Three lower bounds compared for a quadratic-plus-quartic potential in five dimensions

(a) A particle in five dimensions has H = −∇² + V with V = r⁴ − r²/4 (ħ²/2m = 1). E₀ is its lowest energy. Bound E₀ by a solvable potential, by a factorization and by Temple's inequality.
(b) E₀ is its lowest energy with angular momentum ℓ = 2. The rest is as in (a).

Bounds are rounded outwards (lower ones down, upper ones up), and energy variances are rounded up. Gaps, percentages and ratios of misses come from the rounded numbers as printed.

(a) The ground state has no node, so work among radial states. Here ∇²ψ = ψ″ + 4ψ′/r, with weight r⁴.

The harmonic potential V₀ = 9r²/4 has levels eₙ = (3/2)(4n + 5). Since
  V − V₀ + 25/16 = r⁴ − 5r²/2 + 25/16 = (r² − 5/4)² ≥ 0
min–max gives E₀ ≥ 15/2 − 25/16 = 95/16.

For real W(r), integrating ‖ψ′ + Wψ‖² by parts gives H = A†A + U, with A = d/dr + W and U = V + div W − W², where div W = W′ + 4W/r (it is enough to treat ψ that vanish near r = 0). As A†A ≥ 0, E₀ ≥ inf U, and a number lies under U if the difference can be written with no negative term. With W = br² + a, U = (1 − b²)r⁴ − (2ab + 1/4)r² + 6br − a² + 4a/r, and inf U is largest near a = 0.713 and b = 0.979. For W = 29r²/30 + 11/15,
  div W = 29r/5 + 44/(15r) and W² = 841r⁴/900 + 319r²/225 + 121/225
  U = 59r⁴/900 − 1501r²/900 + 29r/5 − 121/225 + 44/(15r)
  r(U − 329/50) = 59r⁵/900 − 1501r³/900 + 29r²/5 − 3203r/450 + 44/15 = (r − 1)²[(r − 2)²(59r/900 + 2743/7950) + (64/1325)(r − 117/32)²] + (841/1200)(r − 33/29)² ≥ 0
so E₀ ≥ 329/50 = 6.58.

Let E₁ be the next level in this sector. The harmonic potential V₀ = 4r² has levels eₙ = 2(4n + 5). Since
  V − V₀ + 289/64 = r⁴ − 17r²/4 + 289/64 = (r² − 17/8)² ≥ 0
min–max gives E₁ ≥ 18 − 289/64 = 863/64 > 40/3. If E₁ ≥ ρ, then (H − E₀)(H − ρ) ≥ 0, so a state of mean energy η < ρ and variance σ² gives Temple's bounds η − σ²/(ρ − η) ≤ E₀ ≤ η.

For ψ = (1 + 2r²/3)φ with φ = e^(−5r²/4), (H − 7)ψ = (2r⁶/3 − 10r⁴/3 + 23r²/6 − 7/6)φ. Averaging over the normalized φ², ⟨rⁿ⁺²⟩/⟨rⁿ⟩ = (n + 5)/5, so ⟨r²⟩ = 1, ⟨r⁴⟩ = 7/5, ⟨r⁶⟩ = 63/25, ⟨r⁸⟩ = 693/125, ⟨r¹⁰⟩ = 9009/625 and ⟨r¹²⟩ = 27027/625. Then
  ‖ψ‖² = ⟨4r⁴/9 + 4r²/3 + 1⟩ = 28/45 + 4/3 + 1 = 133/45
  (ψ, (H − 7)ψ) = ⟨4r⁸/9 − 14r⁶/9 − 7r⁴/9 + 55r²/18 − 7/6⟩ = 308/125 − 98/25 − 49/45 + 55/18 − 7/6 = −82/125
  ‖(H − 7)ψ‖² = ⟨4r¹²/9 − 40r¹⁰/9 + 146r⁸/9 − 244r⁶/9 + 809r⁴/36 − 161r²/18 + 49/36⟩ = 12012/625 − 8008/125 + 11242/125 − 1708/25 + 5663/180 − 161/18 + 49/36 = 7301/11250
so η = 7 + (−82/125)/(133/45) = 22537/3325 and σ² = (7301/11250)/(133/45) − (738/3325)² < 0.171. Thus E₀ ≥ 22537/3325 − 0.171/(40/3 − 22537/3325) > 6.7519.

So 6.7519 ≤ E₀ ≤ 6.7781, a gap of 0.39% of the zero-point energy (6.79). Numerically (uncertified) E₀ ≈ 6.77089. On the same scale the lower bounds 5.9375, 6.5800 and 6.7519 miss it by 12%, 2.8% and 0.28%, and the upper by 0.11%. Here Temple's inequality comes 0.19089/0.01899 ≈ 10 times closer than the factorization.

(b) Writing ψ = r²Yf(r), with Y a spherical harmonic, makes f a radial function in 9 dimensions, with ∇²f = f″ + 8f′/r and weight r⁸.

The harmonic potential V₀ = 4r² has levels eₙ = 2(4n + 9). Since
  V − V₀ + 289/64 = r⁴ − 17r²/4 + 289/64 = (r² − 17/8)² ≥ 0
min–max gives E₀ ≥ 18 − 289/64 = 863/64.

For real W(r), integrating ‖f′ + Wf‖² by parts gives H = A†A + U, with A = d/dr + W and U = V + div W − W², where div W = W′ + 8W/r (it is enough to treat f that vanish near r = 0). With W = br² + a, U = (1 − b²)r⁴ − (2ab + 1/4)r² + 10br − a² + 8a/r, and inf U is largest near a = 0.983 and b = 0.982. For W = 49r²/50 + 49/50,
  div W = 49r/5 + 196/(25r) and W² = 2401r⁴/2500 + 2401r²/1250 + 2401/2500
  U = 99r⁴/2500 − 5427r²/2500 + 49r/5 − 2401/2500 + 196/(25r)
  r(U − 57/4) = 99r⁵/2500 − 5427r³/2500 + 49r²/5 − 19013r/1250 + 196/25 = (r − 4/3)²[(99/2500)r(r − 3)² + (429/1250)(r − 965/286)² + 46791/114400] + (169/2400)(r − 20/13)² ≥ 0
so E₀ ≥ 57/4 = 14.25.

The harmonic potential V₀ = 25r²/4 has levels eₙ = (5/2)(4n + 9). Since
  V − V₀ + 53/5 = r⁴ − 13r²/2 + 53/5 = (r² − 13/4)² + 3/80 ≥ 0
min–max gives E₁ ≥ 65/2 − 53/5 = 219/10.

For f = φ = e^(−9r²/8), (H − 81/4)f = (r⁴ − 85r²/16)φ. Averaging over the normalized φ², ⟨rⁿ⁺²⟩/⟨rⁿ⟩ = 2(n + 9)/9, so ⟨r²⟩ = 2, ⟨r⁴⟩ = 44/9, ⟨r⁶⟩ = 1144/81 and ⟨r⁸⟩ = 11440/243. Then
  (f, (H − 81/4)f) = ⟨r⁴ − 85r²/16⟩ = 44/9 − 85/8 = −413/72
  ‖(H − 81/4)f‖² = ⟨r⁸ − 85r⁶/8 + 7225r⁴/256⟩ = 11440/243 − 12155/81 + 79475/576 = 544225/15552
so η = 81/4 − 413/72 = 1045/72 and σ² = 544225/15552 − (413/72)² < 2.1. Thus E₀ ≥ 1045/72 − 2.1/(219/10 − 1045/72) > 14.229.

So 14.250 ≤ E₀ ≤ 14.514, a gap of 1.8% of the height above the bottom of the well (14.4). Numerically (uncertified) E₀ ≈ 14.4063. On the same scale the lower bounds 13.484, 14.250 and 14.229 miss it by 6.4%, 1.1% and 1.2%, and the upper by 0.75%. Here the factorization comes 0.1773/0.1563 ≈ 1.1 times closer than Temple's inequality.